Exactly solvable pieces for the spin-1/2 Heisenberg model on the diamond-decorated CdSO₄ net, J = (1, 1, 1, 1)

Spins 1/2 sit on the infinite CdSO₄ net with every bond replaced by a bonded pair of sites, each joined to both its ends. Its 3D cell has ten sites (A1, A2, B1 to B4, C1 to C4), and B1(−1,0,0) is B1 shifted by (−1,0,0) cells. Each cell's 20 bonds form four symmetry classes:
class 1, J₁ = 1: A1–B1, A1–B1(−1,0,0), A1–B2, A1–B2(−1,0,0), A2–B3, A2–B3(0,1,0), A2–B4, A2–B4(0,1,0) (making one-dimensional strands)
class 2, J₂ = 1: B1–B2, B3–B4 (making dimers)
class 3, J₃ = 1: A1–C1, A1–C2, A1–C3(0,0,1), A1–C4(0,0,1), A2–C1, A2–C2, A2–C3, A2–C4 (making one-dimensional strands)
class 4, J₄ = 1: C1–C2, C3–C4 (making dimers)
H = Σ J Sᵢ·Sⱼ counts each bond once, with ħ = 1. Bound the ground-state energy per site, e.

Decimal bounds are rounded outwards (lower ones down, upper ones up). Gaps and percentages come from the printed numbers.

Let cₖ be the mean of ⟨S·S⟩ over class k. The classes have 4/5, 1/5, 4/5 and 1/5 bonds per site, so e = (4/5)c₁ + (1/5)c₂ + (4/5)c₃ + (1/5)c₄. An operator inequality on a small piece, averaged over its symmetry copies, constrains c₁, c₂, c₃ and c₄ in any state. Minimizing e under such constraints gives a lower bound. A piece's sites are numbered as listed, and a sum of spins shares its letter with its quantum number.

Single bonds allow −3/4 ≤ c₁, c₂, c₃, c₄ ≤ 1/4, so e ≥ −3/2, with the optimum c = (−3/4, −3/4, −3/4, −3/4).

Stars.
(a) On the three-arm star {B1, A1, B2, A1(1,0,0)}, K = S₂+S₃+S₄ and T = S₁+K give S₁·K = (1/2)T(T+1) − (1/2)K(K+1) − 3/8, with minimum −5/4 at (K, T) = (3/2, 1) (next −3/4 at (1/2, 0), then 1/4 at (1/2, 1)). Its bonds 1–2, 1–4 (class 1) and 1–3 (class 2) give 2c₁ + c₂ ≥ −5/4, which the last optimum's −9/4 violates.
(b) The three-arm star {C1, A1, A2, C2} has the levels of (a). Its bonds 1–2, 1–3 (class 3) and 1–4 (class 4) give 2c₃ + c₄ ≥ −5/4, which the last optimum's −9/4 violates.
(c) On the eight-arm star {A1, B1, B2, C1, C2, B1(−1,0,0), B2(−1,0,0), C3(0,0,1), C4(0,0,1)}, K = S₂+…+S₉ and T = S₁+K give S₁·K = (1/2)T(T+1) − (1/2)K(K+1) − 3/8, with minimum −5/2 at (K, T) = (4, 7/2) (next −2 at (3, 5/2), then −3/2 at (2, 3/2)). Its bonds 1–2, 1–3, 1–6, 1–7 (class 1) and 1–4, 1–5, 1–8, 1–9 (class 3) give 4c₁ + 4c₃ ≥ −5/2, which the last optimum's −6 violates.
By (a), (b) and (c), e = (1/5)(2c₁ + c₂) + (1/5)(2c₃ + c₄) + (1/10)(4c₁ + 4c₃) ≥ −1/4 − 1/4 − 1/4 = −3/4, now at c = (−1/4, −3/4, −3/8, −1/2).

Simplices.
(d) On the triangle {A1, B1, B2}, T = S₁+S₂+S₃ gives S₁·S₂ + S₁·S₃ + S₂·S₃ = (1/2)T(T+1) − 9/8, with minimum −3/4 at T = 1/2 (next 3/4 at 3/2). Its bonds 1–2, 1–3 (class 1) and 2–3 (class 2) give 2c₁ + c₂ ≥ −3/4, which the last optimum's −5/4 violates.
(e) The triangle {A2, C1, C2} has the levels of (d). Its bonds 1–2, 1–3 (class 3) and 2–3 (class 4) give 2c₃ + c₄ ≥ −3/4, which the last optimum's −5/4 violates.
By (c), (d) and (e), e = (1/10)(4c₁ + 4c₃) + (1/5)(2c₁ + c₂) + (1/5)(2c₃ + c₄) ≥ −1/4 − 3/20 − 3/20 = −11/20, now at c = (−1/4, −1/4, −3/8, 0).

Complete multipartite pieces gain nothing, as c = (−1/4, −1/4, −3/8, 0) still satisfies both inequalities kept for these pieces: 4c₃ ≥ −2, from equal weights on the square {A1, A2, C1, C2} (opposite corners first); and 4c₁ ≥ −2, from equal weights on the square {A1, A1(1,0,0), B1, B2} (opposite corners first).

Pieces with weighted inner bonds.
(f) On the four-triangle windmill {A1, B1, B2, C1, C2, B1(−1,0,0), B2(−1,0,0), C3(0,0,1), C4(0,0,1)}, K = S₂+S₃, L = S₄+S₅, M = S₆+S₇, N = S₈+S₉, P = K+L+M+N and T = S₁+P give 2S₁·P + S₈·S₉ + S₆·S₇ + S₄·S₅ + S₂·S₃ = T(T+1) − P(P+1) + (1/2)N(N+1) + (1/2)M(M+1) + (1/2)L(L+1) + (1/2)K(K+1) − 15/4, with minimum −4 at (K, L, M, N, P, T) = (0, 0, 0, 1, 1, 1/2), (0, 0, 1, 1, 2, 3/2), (0, 1, 1, 1, 3, 5/2) and (1, 1, 1, 1, 4, 7/2) (next −3), up to swapping like groups of sites. Its four class-1, two class-2, four class-3 and two class-4 bonds, counted with their weights, give 8c₁ + 2c₂ + 8c₃ + 2c₄ ≥ −4, which the last optimum's −11/2 violates.
By (f), e = (1/10)(8c₁ + 2c₂ + 8c₃ + 2c₄) ≥ −2/5, now at c = (0, −3/4, −1/4, −1/4).

Trial states give upper bounds.
Put B1, B2, B3, B4, C1, C2, C3 and C4 down and A1 and A2 up in every cell. Then 8 of 8, 0 of 2, 8 of 8 and 0 of 2 bonds are antiparallel, so c = (−1/4, 1/4, −1/4, 1/4) and e ≤ −3/10 = −0.3.
On each antiparallel bond, with i up and j down, now apply exp(−2iθ SˣᵢSʸⱼ), and write s = sin θ, u = cos θ. These gates commute, and a partner of spin S shortens a site's mean spin by u^(2S). Summing 2S over a site's partners gives m = 8 (A1, A2) and 2 (B1, B2, B3, B4, C1, C2, C3, C4). With g = uᵐ⁻¹, a gated bond's ⟨S·S⟩ is multiplied by gᵢgⱼ + s(gᵢ + gⱼ), and any other's by u^(2S) for each partner that its ends don't share:
  c₁ = −(1/4)u⁸ − (1/4)su − (1/4)su⁷
  c₂ = 1/4
  c₃ = −(1/4)u⁸ − (1/4)su − (1/4)su⁷
  c₄ = 1/4
At s = 0.21, c ≈ (−0.3049, 0.25, −0.3049, 0.25) and e ≤ −0.3878.
Or isolate the braced square {C1, C2, A1, A2} and the bonds {B1, B2}, {B3, B4} and {C3, C4}, repeated in every cell. Rotation-averaged ground states make all other bonds vanish. On {C1, C2, A1, A2}, K = S₃+S₄ and T = S₁+S₂+K give S₁·S₂ + S₁·K + S₂·K = (1/2)T(T+1) − (1/2)K(K+1) − 3/4, with minimum −7/4 at (K, T) = (1, 0). So e ≤ (−7/4 − 3 × 3/4)/10 = −2/5 = −0.4.

Each row keeps the pieces above it, except in the last column. Gaps run from the exact fractions above to the −2/5 of the product of pieces, relative to its magnitude.
pieces added | inequalities kept for these pieces (the strongest for each left side) | e ≥ | gap | e ≥ from these and single bonds
single bonds | 8 | −1.5000 | 275% | −1.5000
stars | 11 | −0.7500 | 88% | −0.7500
simplices | 2 | −0.5500 | 38% | −0.7000
complete multipartite pieces | 2 | −0.5500 | 38% | −1.1000
pieces with weighted inner bonds | 35 | −0.4000 | 0% | −0.4000
The last column also rests on:
  for simplices, e = (1/5)(−c₂) + (1/5)(−c₄) + (2/5)(2c₁ + c₂) + (2/5)(2c₃ + c₄) ≥ −1/20 − 1/20 − 3/10 − 3/10 = −7/10
  for complete multipartite pieces, e = (1/5)c₂ + (1/5)c₄ + (1/5)(4c₃) + (1/5)(4c₁) ≥ −3/20 − 3/20 − 2/5 − 2/5 = −11/10
Of the inequalities kept in all rows together, 42 aren't printed above, as no bound in the table needs them.

The bounds meet, so e = −2/5 and the product of pieces is an exact ground state. With e ≤ −2/5, single bonds and the lettered inequalities force −0.500 ≤ c₁ ≤ 0.125; −0.500 ≤ c₃ ≤ 0.125.

Varying J₂ alone needs no new inequality. The bound is then a broken line:
J₂ | optimal c | e ≥
0 to 1 | (−3/8, 1/4, 0, −3/4) | −9/20 + (1/20)J₂
1 to 2 | (0, −3/4, −1/4, −1/4) | −1/4 − (3/20)J₂